The 0–0 Franck–Condon factor for ³¹P¹⁶O⁻ → ³¹P¹⁶O

In the photodetachment of ³¹P¹⁶O⁻, each electronic state has a vibrational Hamiltonian H = −B d²/dρ² + V on ρ = r/rₑ > 0, where r is the bond length and z = 1 − 1/ρ. In cm⁻¹, for the reduced mass 10.548 u, without rotation or electron spin:

³¹P¹⁶O⁻ (³Σ⁻): rₑ = 1.555 Å, B = 0.6609, V = 395800z² − 420000z³ − 281000z⁴ − 235000z⁵ + 7300000z⁶, fitted to CCSD(T)/def2-TZVPPD energies from 1.36 to 1.87 Å.
³¹P¹⁶O (²Π): rₑ = 1.489 Å, B = 0.7208, V = 523000z² − 530000z³ − 790000z⁴ − 550000z⁵ + 19000000z⁶, fitted to CCSD(T)/def2-TZVPP energies from 1.30 to 1.76 Å.

Outside those ranges each V is only made to keep a single well. These rounded numbers define the problem. Use energy bounds to enclose q, the squared overlap in r of the two exact ground states. All claims are about this model, not about experiment.

Bounds, including any figure marked "at least", are rounded outwards (lower ones down, upper ones up), with Eckart's ε − L and α rounded up, and β − L down. Percentages, ratios and ⟨V⟩ (as ε less the kinetic energy) come from the printed numbers, but ε − L for several functions does not.

If a trial state has energy ε, and L ≤ E₀ and ε < β ≤ E₁, then Eckart's inequality limits its angle α from the ground state: sin²α ≤ (ε − L)/(β − L), in radians. A better L is Temple's, ε − σ²/(β − ε), where σ² is the energy variance. Kratzer's potential D(z − η)² supplies a first L, and β, through its levels D(1 − η)²(1 − g/n²), with g = D/B and n = v + ½ + √(g + ¼).

For ³¹P¹⁶O⁻, V ≥ 296500(z − 0.0003)² − 0.2 (g = 448630) gives L = 441.8, and V ≥ 297000(z − 0.0008)² − 1 gives β = 1321. The state ρ^772.8 exp(−771ρ) has kinetic energy 0.6609·771²/1544.6 = 254.348 and ⟨V⟩ ≈ 255.681, so ε ≤ 510.029. Then sin²α ≤ 68.3/879.2, and α ≤ 0.283. Its energy variance is 288.8, so Temple's bound is L = 509.672, which gives sin²α ≤ 0.357/811.3 and α ≤ 0.0210. On a grid, uncertified, α = 0.0056.

For ³¹P¹⁶O, V ≥ 406700(z − 0.00033)² − 0.2 (g = 564230) gives L = 540.5, and V ≥ 409000(z − 0.001)² − 2 gives β = 1618. The state ρ^849.76 exp(−848ρ) has kinetic energy 0.7208·848²/1698.52 = 305.166 and ⟨V⟩ ≈ 306.914, so ε ≤ 612.080. Then sin²α ≤ 71.6/1077, and α ≤ 0.261. Its energy variance is 346.1, so Temple's bound is L = 611.735, which gives sin²α ≤ 0.345/1006 and α ≤ 0.0186. On a grid, uncertified, α = 0.0051.

In r the trial states decay as exp(−495.81994r) and exp(−569.50974r), and peak at 1.5586 and 1.4921 Å. With I(n, k) = Γ(n)/kⁿ their overlap is

I(1623.56, 1065.32968)/√(I(1546.6, 991.63988)·I(1700.52, 1139.01948)) ≈ 0.67927 ≈ cos 0.82403.

Angles between states obey the triangle inequality, so with Temple's bounds the exact states are 0.82403 ± 0.0396 apart, and 0.422 ≤ q ≤ 0.501. The table's later rows mix in neighbouring powers of ρ, equally on both sides, and θ is the angle between the two trial states.

functions | L from | ε − L of ³¹P¹⁶O⁻ | α of ³¹P¹⁶O⁻ | ε − L of ³¹P¹⁶O | α of ³¹P¹⁶O | θ | q | width/0.462364 | time
1 | Kratzer | 68.3 | 0.283 | 71.6 | 0.261 | 0.8240 | [0.04, 0.93] | 192% | –
1 | Temple | 0.357 | 0.0210 | 0.345 | 0.0186 | 0.82403 | [0.422, 0.501] | 17% | 9 ms
3 | Temple | 0.356 | 0.0210 | 0.344 | 0.0185 | 0.82399 | [0.422, 0.501] | 17% | 9 ms
5 | Temple | 0.000166 | 0.000453 | 0.000111 | 0.000333 | 0.8230882 | [0.4615, 0.4632] | 0.37% | 10 ms
7 | Temple | 4.70×10⁻⁶ | 7.62×10⁻⁵ | 7.52×10⁻⁶ | 8.65×10⁻⁵ | 0.8230835 | [0.46218, 0.46252] | 0.074% | 20 ms
9 | Temple | 6.29×10⁻⁸ | 8.81×10⁻⁶ | 1.77×10⁻⁸ | 4.20×10⁻⁶ | 0.82308309 | [0.462337, 0.462364] | 0.0058% | 30 ms

Three functions gain almost nothing over one. From 1 to 9 functions the sum of Temple's two gaps shrinks 8700000-fold, but that of the angles, which go as their square roots, only 3000-fold. In the last row ³¹P¹⁶O⁻ contributes 68% of the total. Harmonic states exp(−a(r − rₑ)²/2), with a₁ = 320.044 and a₂ = 384.197 Å⁻² and centres 0.066 Å apart, would give q = [2√(a₁a₂)/(a₁ + a₂)]·exp(−0.066²a₁a₂/(a₁ + a₂)) ≈ 0.46546, too high by at least 0.0030. In the Franck–Condon approximation, at least 53.7% of the transitions leave ³¹P¹⁶O vibrationally excited. The nine functions put the zero-point energies in [509.93453, 509.93454] and [611.98488, 611.98489], so it changes by an amount in [102.0503, 102.0504] cm⁻¹.

Gaps and ratios use the printed bounds unless stated. Intermediate decimals and uncertified values are each rounded from full precision.